Bound states of a network with three attractive vertices and four leads

The wires are AB, AC, BD, BE, CD, EF of length 1. Half-infinite leads start at C (two of them), E and F. A continuous ψ has the energy ∫ψ′² + Σαψ(vertex)², with α = −1 at A and B; α = −1/2 at F; α = 0 at C; α = 1 at D and E. Count the levels λ = −κ² below the continuum, and bound them.

Bounds on λ and κ are rounded outwards (lower ones down, upper ones up), and for the supersolution κ coth κℓ is rounded down and κ/sinh κℓ up. Percentages and factors come from the printed bounds, and are rounded up.

For given vertex values, named after the vertices, the least energy is approached with ψ linear on the wires and nearly constant on the leads:

A² + 2B² + 2C² + 3D² + 3E² + F²/2 − 2AB − 2AC − 2BD − 2BE − 2CD − 2EF
= (1/2)(F − 2E)² + (E − B)² + (A − B − C)² + (C − B − D)² − (B + 2D)² + 6D².

With one negative square, there is exactly one negative level.

Cutting every wire at its midpoint lowers all levels, and forcing ψ = 0 at a vertex's neighbours raises the lowest. Either way, each attractive vertex is left at the centre of a star, whose κ solves one equation.

vertex | cut star | pinned star
A | κ[2 tanh(κ/2)] = 1, κ ≤ 1.044 | unbound: Σ1/ℓ = 2 ≥ 1
B | κ[3 tanh(κ/2)] = 1, κ ≤ 0.84 | unbound: Σ1/ℓ = 3 ≥ 1
F | κ[1 + tanh(κ/2)] = 1/2, κ ≤ 0.416 | unbound: Σ1/ℓ = 1 ≥ 1/2

So λ₁ ≥ −1.09. No pinned star binds, though the network does.

For given vertex values, the least energy plus κ²∫ψ² is a quadratic form. Its matrix Q has the diagonal α + κ×(leads) + Σκ coth κℓ and the off-diagonals −κ/sinh κℓ. At κ = 0.45, (κ coth κℓ, κ/sinh κℓ) is (1.066, 0.968) for ℓ = 1. Rounded down and applied to (55, 40, 24, 20, 15, 15), Q gives

A: 1.132×55 − 0.968×(40 + 24) = 0.308
B: 2.198×40 − 0.968×(55 + 20 + 15) = 0.8
C: 3.032×24 − 0.968×(55 + 20) = 0.168
D: 3.132×20 − 0.968×(40 + 24) = 0.688
E: 3.582×15 − 0.968×(40 + 15) = 0.49
F: 1.016×15 − 0.968×15 = 0.72

Such a positive vector with no negative row (a supersolution) makes Q positive semidefinite, so λ₁ ≥ −0.2025. In general Q has one negative pivot for each level below −κ². Take the pivots from A to F.

At κ = 0.436 they are 1.13, 1.35, 1.65, 0.942, 0.960, 0.020, and at 0.435 the negative one is F's −0.013, so −0.19010 ≤ λ₁ ≤ −0.18922.

Against that upper bound, κ² of the deepest cut star overstates the binding energy by at most a factor of 5.8, and the supersolution, with κ set just above the numerical ground state's, overstates it by at most 7.1%.

With R the inverse of the zero-energy form's matrix, changing one α by −1/Rᵥᵥ makes that form singular, and a level passes through zero.

vertex | α | Rᵥᵥ | the count becomes
A | −1 | −1/2 | 0 for α ≥ 1
B | −1 | −1/3 | 0 for α ≥ 2
C | 0 | 1/6 | 2 for α < −6
D | 1 | 1/6 | 2 for α < −5
E | 1 | 2/3 | 2 for α < −1/2
F | −1/2 | 14/3 | 2 for α < −5/7 ≈ −0.714